The anatomy of a DQG certificate for HSBO, (6e, 6o)

The model geometry is planar Cs, with these bond lengths in Å: B–O 1.21; B–S 1.77; S–H 1.34. Angles: O–B–S 180°, H–S–B 94°. H is the Coulomb Hamiltonian of 6 electrons in the 6 natural orbitals of a ¹A′ CASSCF/cc-pVDZ solution, with 12 inner orbitals (10 a′, 2 a″) kept full. This finite model is defined by its integrals in double precision, and its lower bounds say nothing about the continuum.

Orbitals (Cs labels; main atomic weights):
1 (a′): σ(S–H); S 3p 54%, H 1s 39%
2 (a″): π(B–O); O 2p 77%, B 2p 20%
3 (a′): in-plane π(B–O); O 2p 74%, B 2p 23%
4 (a′): in-plane π*(B–O); B 2p 62%, O 2p 22%, non-valence 11%
5 (a″): π*(B–O, B–S); B 2p 61%, O 2p 19%, non-valence 15%
6 (a′): σ*(S–H); H 1s 47%, S 3p 38%

The determinant Φ with occupations |222000⟩ lies at −497.7348 hartree. E is H's lowest singlet eigenvalue, in millihartree (mEh) from there, and −E will be called the correlation energy. Which spin and symmetry blocks of the D, Q and G conditions carry the lower bound, and which squares hold its slack?

Energy bounds are rounded outwards (lower ones down, upper ones up). The gaps and percentages that follow come from the printed numbers, except the channels' shares in Φ and Ψ, which are rounded to add up to 100%.

⟨H⟩ is linear in the one- and two-electron density matrices (the moments), so its minimum under conditions that every state obeys is a lower bound, here certified in interval arithmetic. The minimizing moments are called the optimum. With annihilators a, occupations n = a†a and their total N, ⟨B†B⟩ ≥ 0 for any linear combination B of monomials aa (D), a†a† (Q) or a†a (G). For aaa (T1) or a†aa (T2), the three-electron terms cancel in ⟨B†B + BB†⟩ ≥ 0. T2′ is ⟨B†B + CC†⟩ ≥ 0, where C is of type a†aa and B adds single annihilators to it. The moments are spin-invariant, and obey the sum rules ⟨X(N − 6)⟩ = ⟨XS_z⟩ = 0 for X = 1 or a†a. So the 6 electrons form 6 singlet and 9 triplet pairs, as do the 6 holes. The singlet operators are P(p,q) = (a_p↑a_q↓ + a_q↑a_p↓)/√2, P(p,p) = a_p↑a_p↓ and C(p,q) = (a†_p↑a_q↑ + a†_p↓a_q↓)/√2, and the triplets are represented by R(p,q) = a_p↑a_q↑ and M(p,q) = a†_p↑a_q↓. Each condition thus splits into a singlet and a triplet channel, which are matrices with a row for each operator.

Full CI (95 ¹A′ functions) gives a state Ψ with the leading weights |222000⟩ 0.948, |211110⟩ 0.017, |220200⟩ 0.011, |202020⟩ 0.0099, |022002⟩ 0.0087, |022101⟩ 0.0016 and occupations 1.977, 1.961, 1.956, 0.045, 0.039, 0.022. Ψ proves E ≤ −85.746 and is numerically exact, so a lower bound's gap to that is its own slack. DQG gives E ≥ −87.673 in 0.2 s, a gap of 1.927 mEh, or 2.2% of the correlation energy.

The multipliers found write H − L = Σ w B†B, with L the bound and w ≥ 0 in mEh, up to the sum rules and the spin average. So in Φ the squares add up to −L = 87.673 mEh. These are the largest, with the leading terms of each normalized B (all such details are uncertified).
block | terms of B that annihilate Φ | its other terms | w | ⟨B†B⟩ in Φ | product
G singlet A′ | 0.50 C(2,5) − 0.48 C(3,4) + 0.38 C(6,6) + … | 0.40 C(1,1) − 0.21 C(2,2) − 0.20 C(3,3) − 0.12 C(4,3) + 0.12 C(5,2) + … | 1495 | 0.029 | 43.4
G singlet A′ | 0.50 C(2,5) − 0.40 C(3,4) − 0.35 C(6,6) + … | −0.36 C(1,1) + 0.18 C(2,2) + 0.18 C(3,3) − 0.11 C(4,3) + 0.10 C(5,2) + … | 564 | 0.024 | 13.5
Q singlet A′ | 0.88 P†(1,1) − 0.41 P†(1,6) + 0.18 P†(1,3) + … | 0.09 P†(6,6) + 0.04 P†(4,6) + 0.02 P†(4,4) | 629 | 0.0093 | 5.85
G triplet A′ | 0.91 M(1,6) − 0.23 M(1,1) + 0.23 M(6,6) + … | −0.09 M(6,1) − 0.03 M(4,1) − 0.02 M(6,3) + … | 502 | 0.0099 | 4.97
That is 77% of the sum.

In Ψ they add up to the gap, and the bound would be exact if every B annihilated Ψ. These are the largest there.
block | terms of B that annihilate Φ | its other terms | w | ⟨B†B⟩ in Ψ | product
G singlet A′ | 0.50 C(2,5) − 0.48 C(3,4) + 0.38 C(6,6) + … | 0.40 C(1,1) − 0.21 C(2,2) − 0.20 C(3,3) − 0.12 C(4,3) + 0.12 C(5,2) + … | 1495 | 0.00051 | 0.762
G singlet A′ | 0.50 C(2,5) − 0.40 C(3,4) − 0.35 C(6,6) + … | −0.36 C(1,1) + 0.18 C(2,2) + 0.18 C(3,3) − 0.11 C(4,3) + 0.10 C(5,2) + … | 564 | 0.00049 | 0.276
G singlet A′ | 0.68 C(3,4) + 0.65 C(2,5) − 0.18 C(3,6) + … | −0.13 C(2,2) + 0.11 C(3,3) − 0.03 C(5,2) + … | 375 | 0.00063 | 0.236
G singlet A″ | 0.67 C(3,5) − 0.66 C(2,4) + 0.17 C(2,6) + … | −0.02 C(5,3) + 0.02 C(4,2) | 375 | 0.00060 | 0.225
That is 78% of the sum.

Each channel's share of those two sums, over all its squares before rounding, and the bound without it:
channel | rows | in Φ | in Ψ | E ≥ without it | factor on the gap
D singlet | 21 | 5% | 2% | −88.73 | ×1.55
D triplet | 15 | < 1% | 1% | −87.83 | ×1.08
Q singlet | 21 | 11% | 5% | −88.97 | ×1.67
Q triplet | 15 | < 1% | 2% | −87.707 | ×1.02
G singlet | 36 | 69% | 83% | −276.1 | ×98.8
G triplet | 36 | 15% | 7% | −89.78 | ×2.09

Without the G singlet, the optimum violates G, for example on orbitals 2 [π(B–O)], 3 [in-plane π(B–O)], 4 [in-plane π*(B–O)] and 5 [π*(B–O, B–S)]. Take B₁ = a†₅↓a₂↓, B₂ = a†₂↑a₅↑ and B₃ = a†₃↓a₄↓.
rounded mean of | Ψ | optimum
B₁†B₁ = n₂↓(1−n₅↓) = n₂↓ − n₂↓n₅↓ | 0.980 | 0.916
B₂†B₂ = (1−n₂↑)n₅↑ = n₅↑ − n₂↑n₅↑ | 0.019 | 0.084
B₃†B₃ = (1−n₃↓)n₄↓ = n₄↓ − n₃↓n₄↓ | 0.021 | 0.083
B₁†B₂ = a†₂↓a₅↓a†₂↑a₅↑ = a†₂↑a†₂↓a₅↓a₅↑ | −0.101 | −0.276
B₁†B₃ = a†₂↓a₅↓a†₃↓a₄↓ = −a†₂↓a†₃↓a₅↓a₄↓ | 0.054 | 0.271
B₂†B₃ = a†₅↑a₂↑a†₃↓a₄↓ = −a†₃↓a†₅↑a₄↓a₂↑ | −0.011 | −0.001
For B = B₁ + 2B₂ − 2B₃, the last column gives ⟨B†B⟩ = 0.916 + 4×0.084 + 4×0.083 − 4×0.276 − 4×0.271 + 8×0.001 = −0.596, against 0.608 in Ψ.

Without the G triplet, the optimum violates G, for example on orbitals 2 [π(B–O)], 3 [in-plane π(B–O)], 4 [in-plane π*(B–O)] and 5 [π*(B–O, B–S)]. Take B₁ = a†₅↑a₂↓, B₂ = a†₄↑a₃↓ and B₃ = a†₂↑a₅↓.
rounded mean of | Ψ | optimum
B₁†B₁ = n₂↓(1−n₅↑) = n₂↓ − n₂↓n₅↑ | 0.9718 | 0.9706
B₂†B₂ = n₃↓(1−n₄↑) = n₃↓ − n₃↓n₄↑ | 0.9686 | 0.9682
B₃†B₃ = (1−n₂↑)n₅↓ = n₅↓ − n₂↑n₅↓ | 0.0110 | 0.0142
B₁†B₂ = a†₂↓a₅↑a†₄↑a₃↓ = −a†₂↓a†₄↑a₅↑a₃↓ | −0.0038 | −0.0047
B₁†B₃ = a†₂↓a₅↑a†₂↑a₅↓ = −a†₂↑a†₂↓a₅↓a₅↑ | 0.1005 | 0.1183
B₂†B₃ = a†₃↓a₄↑a†₂↑a₅↓ = −a†₂↑a†₃↓a₅↓a₄↑ | −0.0181 | −0.0368
For B = 2B₁ − B₂ − 16B₃, the last column gives ⟨B†B⟩ = 4×0.9706 + 0.9682 + 256×0.0142 + 4×0.0047 − 64×0.1183 − 32×0.0368 = −0.2442, against 0.6758 in Ψ.

Without the Q singlet, the optimum violates Q, for example on orbitals 1 [σ(S–H)], 2 [π(B–O)], 5 [π*(B–O, B–S)] and 6 [σ*(S–H)]. Take B₁ = a†₆↑a†₆↓, B₂ = a†₁↑a†₁↓ and B₃ = a†₂↑a†₅↓.
rounded mean of | Ψ | optimum
B₁†B₁ = (1−n₆↑)(1−n₆↓) = 1 − n₆↑ − n₆↓ + n₆↑n₆↓ | 0.9877 | 0.9880
B₂†B₂ = (1−n₁↑)(1−n₁↓) = 1 − n₁↑ − n₁↓ + n₁↑n₁↓ | 0.0108 | 0.0109
B₃†B₃ = (1−n₂↑)(1−n₅↓) = 1 − n₂↑ − n₅↓ + n₂↑n₅↓ | 0.0086 | 0.0084
B₁†B₂ = a₆↓a₆↑a†₁↑a†₁↓ = a†₁↑a†₁↓a₆↓a₆↑ | −0.0946 | −0.0983
B₁†B₃ = a₆↓a₆↑a†₂↑a†₅↓ = a†₂↑a†₅↓a₆↓a₆↑ | 0.0000 | 0.0009
B₂†B₃ = a₁↓a₁↑a†₂↑a†₅↓ = a†₂↑a†₅↓a₁↓a₁↑ | 0.0000 | −0.0084
For B = B₁ + 7B₂ + 5B₃, the last column gives ⟨B†B⟩ = 0.9880 + 49×0.0109 + 25×0.0084 − 14×0.0983 + 10×0.0009 − 70×0.0084 = −0.2231, against 0.4075 in Ψ.

Without the D singlet, the optimum violates D, for example on orbitals 1 [σ(S–H)], 2 [π(B–O)], 5 [π*(B–O, B–S)] and 6 [σ*(S–H)]. Take B₁ = a₂↓a₂↑, B₂ = a₅↓a₅↑ and B₃ = a₆↓a₁↑.
rounded mean of | Ψ | optimum
B₁†B₁ = n₂↑n₂↓ | 0.9716 | 0.9713
B₂†B₂ = n₅↑n₅↓ | 0.0108 | 0.0115
B₃†B₃ = n₁↑n₆↓ | 0.0008 | 0.0005
B₁†B₂ = a†₂↑a†₂↓a₅↓a₅↑ | −0.1005 | −0.1104
B₁†B₃ = a†₂↑a†₂↓a₆↓a₁↑ | 0.0000 | 0.0005
B₂†B₃ = a†₅↑a†₅↓a₆↓a₁↑ | 0.0000 | −0.0036
For B = B₁ + 7B₂ + 6B₃, the last column gives ⟨B†B⟩ = 0.9713 + 49×0.0115 + 36×0.0005 − 14×0.1104 + 12×0.0005 − 84×0.0036 = −0.2892, against 0.1226 in Ψ.

Without the D triplet, the optimum violates D, for example on orbitals 2 [π(B–O)], 3 [in-plane π(B–O)], 4 [in-plane π*(B–O)], 5 [π*(B–O, B–S)] and 6 [σ*(S–H)]. Take B₁ = a₆↑a₃↑, B₂ = a₄↑a₃↑ and B₃ = a₅↑a₂↑.
rounded mean of | Ψ | optimum
B₁†B₁ = n₃↑n₆↑ | 0.00991 | 0.00958
B₂†B₂ = n₃↑n₄↑ | 0.00165 | 0.00211
B₃†B₃ = n₂↑n₅↑ | 0.00049 | 0.00010
B₁†B₂ = n₃↑a†₆↑a₄↑ | 0.00301 | 0.00399
B₁†B₃ = a†₃↑a†₆↑a₅↑a₂↑ | −0.00008 | −0.00084
B₂†B₃ = a†₃↑a†₄↑a₅↑a₂↑ | 0.00047 | 0.00035
For B = B₁ − 2B₂ + 3B₃, the last column gives ⟨B†B⟩ = 0.00958 + 4×0.00211 + 9×0.00010 − 4×0.00399 − 6×0.00084 − 12×0.00035 = −0.00628, against 0.00276 in Ψ.

Dropping a single symmetry block of G gives these lower bounds, and factors on the gap.
symmetry | rows | singlet | triplet
A′ | 20 | −276.1 (×98.8) | −89.78 (×2.09)
A″ | 16 | −91.81 (×3.15) | −87.689 (×1.01)

Adding three-index channels to DQG, one at a time:
added | rows | E ≥ | gap closed | seconds
T1 doublet | 70 | −87.117 | 29% | 0.2
T1 quartet | 20 | −87.567 | 5.5% | 0.2
T2′ doublet | 222 | −86.195 | 77% | 0.8
T2′ quartet | 90 | −87.133 | 28% | 0.3
all four | 402 | −86.195 | 77% | 1.0